Euler–Rayleigh sums for a confined well in three dimensions

(a) A particle in three dimensions is kept in r < 1, with ψ = 0 at r = 1. It has H = p² − λv, with ħ = 1 and v = 1 − r. Enclose the coupling λ₁ above which it has a negative level. Also bound the next such coupling λ₂ with the same symmetry.
(b) As in (a), with v = 1 − r⁴.

Bounds are rounded outwards (lower ones down, upper ones up). Gaps and percentages come from the rounded numbers as printed.

(a) The lowest state f is radial. Here ∇²f = f″ + 2f′/r, with weight r². The wall sets f(1) = 0. The regular solution of −∇²f = λvf is Σ(−λ)ᵏfₖ, with f₀ = 1, and each rⁿ in vfₖ puts rⁿ⁺²/((n + 2)(n + 3)) into fₖ₊₁. With cₖ = fₖ(1), Σ(−λ)ᵏcₖ is entire of order ½ and equals Π(1 − λ/λⱼ). Newton's identities give sₖ = Σλⱼ⁻ᵏ, and sₖ^(−1/k) < λ₁ < sₖ₋₁/sₖ.

Order 1:
  f₁ = r²/6 − r³/12
  c₁ = 1/6 − 1/12 = 1/12
  s₁ = c₁ = 1/12
so λ₁ ≥ 12.

Order 2:
  f₂ = r⁴/120 − r⁵/120 + r⁶/504
  c₂ = 1/120 − 1/120 + 1/504 = 1/504
  s₂ = c₁s₁ − 2c₂ = 1/144 − 1/252 = 1/336
so λ₁ ≥ 18.33 and λ₁ ≤ 28.

Order 3:
  f₃ = r⁶/5040 − r⁷/3360 + 13r⁸/90720 − r⁹/45360
  c₃ = 1/5040 − 1/3360 + 13/90720 − 1/45360 = 1/45360
  s₃ = c₁s₂ − c₂s₁ + 3c₃ = 1/4032 − 1/6048 + 1/15120 = 1/6720
so λ₁ ≥ 18.87 and λ₁ ≤ 20.

Order 4:
  f₄ = r⁸/362880 − r⁹/181440 + r¹⁰/249480 − r¹¹/798336 + r¹²/7076160
  c₄ = 1/362880 − 1/181440 + 1/249480 − 1/798336 + 1/7076160 = 1/7076160
  s₄ = c₁s₃ − c₂s₂ + c₃s₁ − 4c₄ = 1/80640 − 1/169344 + 1/544320 − 1/1769040 = 19/2446080
so λ₁ ≥ 18.942 and λ₁ ≤ 19.158.

So 18.942 ≤ λ₁ ≤ 19.158, a gap of 1.1% of λ₁ itself. Numerically (uncertified) λ₁ ≈ 18.9563. On the same scale the lower bounds 12.000, 18.330, 18.870 and 18.942 miss it by 37%, 3.3%, 0.46% and 0.075%, and the upper bounds 28.000, 20.000 and 19.158 by 48%, 5.5% and 1.1%.

Removing the first term from s₂, which works best, gives λ₂ ≥ (1/336 − 1/19.158²)^(−1/2) ≥ 63, against about 81.9 (uncertified).

(b) Order 1:
  f₁ = r²/6 − r⁶/42
  c₁ = 1/6 − 1/42 = 1/7
  s₁ = c₁ = 1/7
so λ₁ ≥ 7.

Order 2:
  f₂ = r⁴/120 − r⁸/378 + r¹²/6552
  c₂ = 1/120 − 1/378 + 1/6552 = 41/7020
  s₂ = c₁s₁ − 2c₂ = 1/49 − 41/3510 = 1501/171990
so λ₁ ≥ 10.7 and λ₁ ≤ 16.37.

Order 3:
  f₃ = r⁶/5040 − 83r¹⁰/831600 + 11r¹⁴/825552 − r¹⁸/2240784
  c₃ = 1/5040 − 83/831600 + 11/825552 − 1/2240784 = 120221/1078377300
  s₃ = c₁s₂ − c₂s₁ + 3c₃ = 1501/1203930 − 41/49140 + 120221/359459100 = 469808/629053425
so λ₁ ≥ 11.021 and λ₁ ≤ 11.686.

So 11.021 ≤ λ₁ ≤ 11.686, a gap of 6.0% of λ₁ itself. Numerically (uncertified) λ₁ ≈ 11.0723. On the same scale the lower bounds 7.000, 10.700 and 11.021 miss it by 37%, 3.4% and 0.46%, and the upper bounds 16.370 and 11.686 by 48% and 5.5%.

Removing the first term from s₂, which works best, gives λ₂ ≥ (1501/171990 − 1/11.686²)^(−1/2) ≥ 26.6, against about 47.7 (uncertified).